Bounds on the pair-binding energy of a 12-site piece of the square lattice in the attractive Hubbard model

The sites, with one orbital each, lie on a square grid:

     1   2
 3   4   5   6
 7       8   9
10  11  12

The 14 nearest-neighbour bonds are 1–2, 3–4–5–6, 8–9, 10–11–12, 1–4, 2–5, 3–7, 5–8, 6–9, 7–10 and 8–12. The Hamiltonian is H = −Σ tᵢⱼhᵢⱼ + U Σ nᵢ↑nᵢ↓, where hᵢⱼ = Σσ (c†ᵢσ cⱼσ + h.c.) hops along a bond. The hopping tᵢⱼ is 1.5 on 1–2 and 6–9, and 1 on the other bonds, with U = −3.

E(N) is the lowest energy of this finite lattice model with N electrons and any spin. We bound Δ = E(6) + E(4) − 2E(5).

Bounds are rounded outwards (lower ones down, upper ones up). Differences and percentages come from the printed numbers.

The one-electron levels are ±2.7804, ±1.9504, ±1.7613, ±1.2024, ±0.6457 and 0 (twice), so five free electrons leave an open shell, with one in the orbital at −1.7613. Site by site, the frontier orbital is (0.10, 0.15, −0.30, −0.05, 0.11, 0.15, −0.48, −0.05, 0.10, −0.54, −0.48, −0.30) at −1.7613.

energy | N = 4 | N = 5 | N = 6 | second difference
free electrons | −9.4616 | −11.2229 | −12.9842 | 0.0000
least interaction energy | −6 | −6 | −9 | −3
best determinant found (upper bounds) | −11.061 | −12.925 | −15.481 | −0.692
Lanczos vector (upper bounds) | −11.718 | −13.608 | −16.584 | −1.086

The Lanczos vectors have spins 0, 1/2 and 0. To prove Δ < 0, a lower bound on E(5) must exceed the mean of its neighbours' upper bounds, −14.151. For each N we minimize ⟨H⟩ over moments for which ⟨A†B⟩ is a positive semidefinite matrix and ⟨A†(Σnᵢ − N)⟩ = 0, averaging over the symmetry (1↔9, 2↔6, 3↔12, 4↔8, 7↔11), and verify the dual solution in interval arithmetic. For N = 5 every multiplet has a member with total Sᶻ = ½, so that is fixed too. Rung 0 draws A and B from 1, cᵢσ, nᵢ, nᵢ↑nᵢ↓, cᵢ↑cᵢ↓ and the spins Sᵢ, and each later rung adds a family, all together with adjoints, spin-rotated images and i ↔ j.

rung | added | most moments | seconds | E(4) ≥ | E(5) ≥ | E(6) ≥ | Δ ≥ | Δ ≤
0 | – | 474 | 0.3 | −15.462 | −17.224 | −21.985 | −10.231 | 6.146
1 | nᵢ↓cᵢ↑ on the 12 sites | 680 | 0.4 | −12.187 | −14.520 | −17.262 | −2.233 | 0.738
2 | c†ⱼ↓cᵢ↑cᵢ↓ on the 14 bonds | 1579 | 4.1 | −12.120 | −14.385 | −17.179 | −2.083 | 0.468
3 | nᵢcⱼ↑ on the 14 bonds | 3062 | 19 | −11.812 | −13.873 | −16.766 | −1.362 | −0.556
4 | c†ᵢσ cⱼσ′ and cᵢσ cⱼσ′ on the 14 bonds | 4355 | 37 | −11.805 | −13.870 | −16.761 | −1.350 | −0.562

Rung 3 is the first to prove Δ < 0, so no chemical potential makes N = 5 the ground state. Moving one electron between two separate copies that hold 5 each lowers their total energy by 0.562 to 1.350. The last brackets on the three energies are 0.087, 0.262 and 0.177 wide, which makes that on Δ 0.788 wide, or 73% of the trial states' |Δ|.

Rung 2 gives these bounds when it is told less about the sector. With only the mean number fixed, it admits an equal mixture of 4 and 6 electrons, so no list of operators could prove Δ < 0.

rung 2 with | E(4) ≥ | E(5) ≥ | E(6) ≥ | Δ ≥ | Δ ≤
no condition on Sᶻ | −12.120 | −14.705 | −17.179 | −2.083 | 1.108
only ⟨Σnᵢ⟩ = N | −12.120 | −14.705 | −17.179 | −2.083 | 1.108

These are some of the last rung's uncertified moments, with the symmetry-averaged trial states' in brackets.

moment | N = 4 | N = 5 | N = 6
⟨n₁⟩ | 0.643 (0.711) | 0.554 (0.687) | 0.668 (0.720)
⟨n₂⟩ | 0.537 (0.582) | 0.507 (0.581) | 0.581 (0.609)
⟨n₃⟩ | 0.094 (0.062) | 0.278 (0.226) | 0.310 (0.224)
⟨n₄⟩ | 0.407 (0.402) | 0.451 (0.445) | 0.450 (0.401)
⟨n₅⟩ | 0.519 (0.467) | 0.549 (0.471) | 0.515 (0.471)
⟨n₇⟩ | 0.042 (0.009) | 0.287 (0.218) | 0.462 (0.484)
⟨n₁₀⟩ | 0.034 (0.002) | 0.296 (0.213) | 0.543 (0.653)
Σ⟨nᵢ↑nᵢ↓⟩ | 1.073 (1.046) | 1.216 (1.090) | 1.726 (1.678)

Around other electron numbers, rung 2 gives:

N | E(N) ≥ | E(N) ≤ | Δ ≥ | trial Δ | Δ ≤
2 | −6.549 | −6.340 | – | – | –
3 | −8.996 | −8.624 | −1.421 | −0.810 | −0.066
4 | −12.120 | −11.718 | 0.055 | 1.204 | 2.008
5 | −14.385 | −13.608 | −2.083 | −1.086 | 0.468
6 | −17.179 | −16.584 | −0.428 | 1.219 | 2.409
7 | −19.211 | −18.341 | −2.219 | −0.911 | 0.829
8 | −21.722 | −21.009 | −0.617 | 1.168 | 2.594
9 | −23.424 | −22.509 | – | – | –